A Coulomb centre in an anisotropic trap

A particle in three dimensions has H = p₁² + (4/9)p₂² + 4p₃² − 1/r + x² + y²/4 + 4z², with ħ = 1 and momenta p₁, p₂, p₃ along x, y, z. Enclose its lowest energy E₀.

Bounds are rounded outwards (lower ones down, upper ones up). Gaps and percentages come from the rounded numbers as printed.

Split the coefficient of pᵢ² as sᵢ² + tᵢ². Expanding Σ‖(sᵢ∂ᵢ + κxᵢ/r)ψ‖² ≥ 0 gives Σsᵢ²pᵢ² ≥ (κ/r)Σsᵢ(1 − xᵢ²/r²) − κ², and the last sum is at least that of the two smallest sᵢ, so κ can be set to cancel the Coulomb term. The rest of each kinetic term goes to the trap, as t²p² + w²x² ≥ tw.

All of the kinetic energy: s = (1, 2/3, 2) needs κ = 1/(2/3 + 1) = 3/5, so E₀ ≥ −9/25 = −0.36.

One share for all axes: s = (3/5, 2/5, 6/5) leaves t = (4/5, 8/15, 8/5), and needs κ = 1/(2/5 + 3/5) = 1, so E₀ ≥ −1 + 4/5 + 4/15 + 16/5 = 49/15 > 3.266.

A share for each axis: s = (3/5, 8/13, 14/25) leaves t = (4/5, 10/39, 48/25), and needs κ = 1/(14/25 + 3/5) = 25/29, so E₀ ≥ −625/841 + 4/5 + 5/39 + 96/25 > 4.025.

A radial state sees the averages over the axes, (49/27)(−∇² + V) with V = 27r²/28 − 27/(49r); call the bracket's lowest level ε. The state ψ = e^(−a²r²/2) has ⟨rⁿ⁺²⟩/⟨rⁿ⟩ = (n + 3)/(2a²) and ⟨r⟩ = 2/(√π·a), and kinetic energy 3a²/2. So ⟨−∇² + V⟩ = 3a²/2 + 81/(56a²) − 54a/(49√π), which has a minimum near a = 1.05, and a = 13/12 gives ε ≤ 169/96 + 1458/1183 − 117/(98√π) < 2.320. Hence, from the unrounded value, E₀ ≤ (49/27)ε ≤ 2379265/438048 − 13/(6√π) < 4.210.

So 4.025 ≤ E₀ ≤ 4.210, a gap of 6.1% of the kinetic energy (3.04). Numerically (uncertified) E₀ ≈ 4.1580. On the same scale the lower bounds −0.360, 3.266 and 4.025 miss it by 149%, 29% and 4.4%, and the upper by 1.7%.